Energy bounds for the spin-½ Ising–Heisenberg chain with bonds from the substitution A → AB, B → AABB

An infinite chain has spins Sₙ of length ½ (ħ = 1). A bond of type A adds 0.25 SᶻₙSᶻₙ₊₁ to H, and one of type B adds Sₙ·Sₙ₊₁. The letters are those of the infinite word that A → AB, B → AABB generates. Bound the ground-state energy per site, e.

Bounds are rounded outwards (lower ones down, upper ones up). Gaps come from the printed bounds.

The word begins ABAABBABABAABBAABBABAABB. The letter counts transform by [[1, 2], [1, 2]], with leading eigenvalue 3, so A and B have frequencies 1/2 and 1/2. Counting longer words in the substituted ones gives theirs likewise. Share each term equally among the windows of three spins that hold it. H is the sum of the windows' operators, so e is at least the mean of their lowest levels.

bonds | frequency | operator | lowest level
AA | 1/6 | 0.125 Sᶻ₁Sᶻ₂ + 0.125 Sᶻ₂Sᶻ₃ | −0.0625
AB | 1/3 | 0.125 Sᶻ₁Sᶻ₂ + 0.5 S₂·S₃ | −(4 + √65)/32 ≈ −0.3769
BA | 1/3 | 0.5 S₁·S₂ + 0.125 Sᶻ₂Sᶻ₃ | −(4 + √65)/32 ≈ −0.3769
BB | 1/6 | 0.5 S₁·S₂ + 0.5 S₂·S₃ | −0.5

So e ≥ −0.3451.

On four spins equal shares give −0.3327. Shares may depend on the word, if they still add up along the chain. These optimized and rounded ones do better:

bonds | frequency | operator | lowest level
AAB | 1/6 | 0.1 Sᶻ₂Sᶻ₃ | −0.025
ABA | 1/6 | 0.1 Sᶻ₁Sᶻ₂ + S₂·S₃ + 0.15 Sᶻ₃Sᶻ₄ | −(4 + √65)/16 ≈ −0.7539
ABB | 1/6 | 0.1 Sᶻ₁Sᶻ₂ + 0.5 S₂·S₃ + 0.5 S₃·S₄ | −0.5172
BAA | 1/6 | 0.1 Sᶻ₂Sᶻ₃ + 0.05 Sᶻ₃Sᶻ₄ | −0.0375
BAB | 1/6 | 0 | 0
BBA | 1/6 | 0.5 S₁·S₂ + 0.5 S₂·S₃ + 0.15 Sᶻ₃Sᶻ₄ | −0.5262

So e ≥ −0.3100.

On five spins equal shares give −0.3249. These optimized and rounded ones do better:

bonds | frequency | operator | lowest level
AABB | 1/6 | 0.25 S₃·S₄ + 0.25 S₄·S₅ | −0.25
ABAA | 1/9 | 0.75 S₂·S₃ + 0.25 Sᶻ₃Sᶻ₄ | −(3 + √37)/16 ≈ −0.5677
ABAB | 1/18 | 0.75 S₂·S₃ + 0.25 Sᶻ₃Sᶻ₄ + 0.25 S₄·S₅ | −(4 + √65)/16 ≈ −0.7539
ABBA | 1/6 | 0.25 Sᶻ₁Sᶻ₂ + 0.25 S₂·S₃ + 0.25 S₃·S₄ | −0.2974
BAAB | 1/6 | 0 | 0
BABA | 1/6 | 0 | 0
BBAA | 1/18 | 0.5 S₁·S₂ + 0.5 S₂·S₃ + 0.25 Sᶻ₃Sᶻ₄ | −0.5449
BBAB | 1/9 | 0.5 S₁·S₂ + 0.5 S₂·S₃ + 0.25 Sᶻ₃Sᶻ₄ + 0.25 S₄·S₅ | −0.6968

So e ≥ −0.3039.

From above, cut the chain into blocks in symmetrized ground states, so that cut bonds average to zero. For example, open blocks have ground energies −0.063 for A, −0.750 for B, −0.816 for AAB, −0.765 for ABA, −1.043 for ABB and −1.502 for BAB. Optimized cuts give e ≤ −0.260 for blocks of up to 2 spins, −0.2989 for 4, −0.2993 for 6, −0.3015 for 8, −0.30177 for 10, −0.30190 for 12 and −0.30200 for 14. With up to six, the main blocks are ABBAB (67% of the spins) and BAABB (33%). After 6 substitutions A and B become blocks of 486 and 972 spins that tile the chain with the frequencies of A and B. On them, matrix-product states of bond dimension 16 have energies of at most −146.678 and −293.642, so the mean energy over the mean length gives e ≤ −0.30200.

In the optimized lower bounds below, each window may pass to the next any operator on their common spins, which can beat the shares printed above. A gap is the distance to −0.30200, as a fraction of |e| ≈ 0.30200.

spins | words | equal shares | gap | optimized | gap | time
3 | 4 | −0.3451 | 14% | −0.3451 | 14% | 0.2 s
4 | 6 | −0.3327 | 10% | −0.3066 | 1.5% | 0.5 s
5 | 8 | −0.3249 | 7.6% | −0.30272 | 0.24% | 1 s
6 | 10 | −0.321 | 6.3% | −0.30265 | 0.22% | 3 s

Hence −0.30265 ≤ e ≤ −0.30200. The lower bound comes from the optimized windows of six spins in this table, by a separate certificate that is not printed.